Two qubits with antisymmetric exchange, and two modes with anisotropic and transverse coupling

With Pauli matrices X, Y, Z and untruncated oscillators a and b, in units of a's quantum,
H = 1.5(Z₁ + Z₂) − 0.25(X₁Z₂ − Z₁X₂) + a†a + 0.5b†b + [(0.4X₁ − 0.2iY₁ + 0.2X₂ − 0.1iY₂)a† + h.c.] + 0.5(X₁ − X₂)(b + b†).
Bound the ground energy E from below, by sums of squares and by constraints on the ground state's moments.

Bounds are rounded outwards (lower ones down, upper ones up). Gaps and percentages come from the printed numbers, unless stated otherwise.

H is real. A Ritz state with up to 16 quanta gives E ≤ −3.46592837, which is S ≈ 0.425 below the uncoupled level at −3.041. Dropping the squares A†A with A = 0.4X₁ − 0.2iY₁ + 0.2X₂ − 0.1iY₂ + a and 0.5A†A with A = X₁ − X₂ + b leaves −1.25 + 1.34Z₁ + 1.46Z₂ + 0.84X₁X₂ − 0.25(X₁Z₂ − Z₁X₂) − 0.04Y₁Y₂, so E ≥ −4.2259, a gap of 1.8 S.

Any other squares A†A may be dropped too, if what remains acts on the qubits alone. Letting A combine a, a†, b, b† and qubit operators of the same symmetry gives −3.4973, closing 96% of that gap. Further terms in A, the best pair first, with the runners-up in brackets:
X₁b and X₁b†: −3.4695, 99.5% closed (in their place, the pair with X₂b would reach about −3.4701 and that with X₁X₂b −3.4790).

Pruned and rounded, such a certificate is H = R + Σ Qᵢⱼvᵢ†vⱼ, with Q positive semidefinite and given by its lower triangle:
v = (X₁, iY₁, X₂, iY₂, Z₁X₂, Z₁Z₂, a, b, b†),
Q = [0.728; −0.456, 0.38; −0.416, 0.368, 0.796; 0.266, −0.26, −0.546, 0.388; −0.027, 0.092, 0.114, −0.097, 0.069; 0.035, −0.122, −0.15, 0.128, −0.088, 0.119; 0.4, −0.2, 0.2, −0.1, 0, 0, 1; 0.385, −0.147, −0.294, 0.155, 0.069, −0.091, 0, 0.411; 0.115, −0.147, −0.206, 0.155, −0.069, 0.091, 0, 0, 0.089].
Expanding reproduces H's terms with oscillators, for example:
X₁a: 0.4
iY₁a: 0.2
X₂a: 0.2
iY₂a: 0.1
X₁b: 0.385 + 0.115 = 0.5
X₂b: −0.294 − 0.206 = −0.5
a†a: 1
b†b: 0.411 + 0.089 = 0.5
iY₁b: 0.147 − 0.147 = 0
iY₂b: −0.155 + 0.155 = 0
What remains is R = −2.569 + 0.36Z₁ + 0.408Z₂ + 0.648X₁X₂ − 0.006(X₁Z₂ + Z₁X₂) + 0.52Y₁Y₂ − 0.194Z₁Z₂, whose lowest eigenvalue gives E ≥ −3.545. This short version closes 90% of the first gap.

Allowing every A that is linear in the oscillators is the same as minimizing ⟨H⟩ over moments of degree 2 with all ⟨A†A⟩ ≥ 0, and gives −3.465992. An eigenstate also has ⟨[H, O]⟩ = 0, which that optimum violates. Of the most violated cases, these four gain most, with shares from unrounded bounds:
[H, Z₁Z₂b] = −0.5i(Y₁Z₂ − Z₁Y₂) + 0.5i(Y₁b − Y₂b) − 0.5Z₁Z₂b − 0.4(X₁Z₂ab − X₁Z₂a†b) − 0.8i(Y₁Z₂ab + Y₁Z₂a†b) − 0.2(Z₁X₂ab − Z₁X₂a†b) − 0.4i(Z₁Y₂ab + Z₁Y₂a†b) − i(Y₁Z₂b² + Y₁Z₂b†b − Z₁Y₂b² − Z₁Y₂b†b) has the mean 0.0017. Imposed alone, it closes 1.2% of what is left.
[H, Y₁Y₂b] = −0.5i(Y₁Z₂ − Z₁Y₂) − 3i(X₁Y₂b + Y₁X₂b) − 0.5Y₁Y₂b + 0.4i(Y₁Z₂ab + Y₁Z₂a†b) + 0.8i(Z₁Y₂ab + Z₁Y₂a†b) − i(Y₁Z₂b² + Y₁Z₂b†b − Z₁Y₂b² − Z₁Y₂b†b) has the mean 0.0018. Imposed alone, it closes under 1% of what is left.
[H, Z₂b] = 0.5iY₂ − 0.5X₁Z₂ − 0.5Z₂b − 0.5iZ₁Y₂b − 0.2(X₂ab − X₂a†b) − 0.4i(Y₂ab + Y₂a†b) + i(Y₂b² + Y₂b†b) has the mean 4.0e-4. Imposed alone, it closes under 1% of what is left.
[H, iZ₁Y₂b] = 0.5(Y₁Y₂ + Z₁Z₂) − 0.5Z₂b + 3Z₁X₂b − 0.5iZ₁Y₂b − 0.4i(X₁Y₂ab − X₁Y₂a†b) + 0.8(Y₁Y₂ab + Y₁Y₂a†b) − 0.4(Z₁Z₂ab + Z₁Z₂a†b) + Y₁Y₂b² + Y₁Y₂b†b + Z₁Z₂b² + Z₁Z₂b†b has the mean −0.0018. Imposed alone, it closes under 1% of what is left.
A ground state has ⟨O†[H, O]⟩ ≥ 0 as well, since O cannot lower its energy. The cases that limit the fourth moments are
O = a²: ⟨0.8X₁a†²a − 0.4iY₁a†²a + 0.4X₂a†²a − 0.2iY₂a†²a + 2a†²a²⟩ ≤ 0.
O = ab: ⟨0.5(X₁a†b†a − X₂a†b†a) + 0.4X₁a†b†b − 0.2iY₁a†b†b + 0.2X₂a†b†b − 0.1iY₂a†b†b + 1.5a†b†ab⟩ ≤ 0.
O = b²: ⟨X₁b†²b − X₂b†²b + b†²b²⟩ ≤ 0.

In the table O runs over the products whose commutator fits the degree, and ⟨Oᵢ†[H, Oⱼ]⟩ is a positive matrix.
constraints | moments | lower bound | gap/S | time
degree 2: squares | 125 | −3.465992 | 1.5e-4 | 20 ms
and [H, O] | 125 | −3.465953 | 5.8e-5 | 20 ms
and O†[H, O] | 125 | −3.465953 | 5.8e-5 | 60 ms
degree 4: squares alone | 571 | −3.465992 | 1.5e-4 | 0.5 s
and O†[H, O] for O = a², ab, b² | 571 | −3.465966 | 8.9e-5 | 0.5 s
and [H, O] | 571 | −3.4659368 | 2.0e-5 | 0.7 s
and O†[H, O] | 571 | −3.46592841 | 9.4e-8 | 3 s
Squares of degree 4 alone gain nothing, as their quartic terms cannot cancel. The solver's residuals are bounded with the ground state's ‖aᵏψ‖ ≤ 0.9ᵏ and ‖bᵏψ‖ ≤ 2ᵏ, which follow from taking those powers for O. Maximizing ⟨H⟩ under the last row's constraints gives E ≤ −3.4659279 with no trial state.

With ⟨H⟩ held below the Ritz bound, the sixth row encloses these moments of the equal mixture of ground states:
moment | first row's optimum (uncertified) | proved
⟨Z₁⟩ | −0.736 | [−0.7365, −0.7363]
⟨Z₂⟩ | −0.773 | [−0.7731, −0.7730]
⟨X₁Z₂⟩ | 0.512 | [0.5121, 0.5124]
⟨Z₁X₂⟩ | −0.457 | [−0.4575, −0.4573]
⟨X₁a⟩ | −0.112 | [−0.1116, −0.1114]
⟨iY₁a⟩ | 0.022 | [0.0217, 0.0218]
⟨X₂a⟩ | 0.073 | [0.0733, 0.0734]
⟨iY₂a⟩ | 0.014 | [0.0142, 0.0143]
⟨X₁b⟩ | −0.892 | [−0.8930, −0.8926]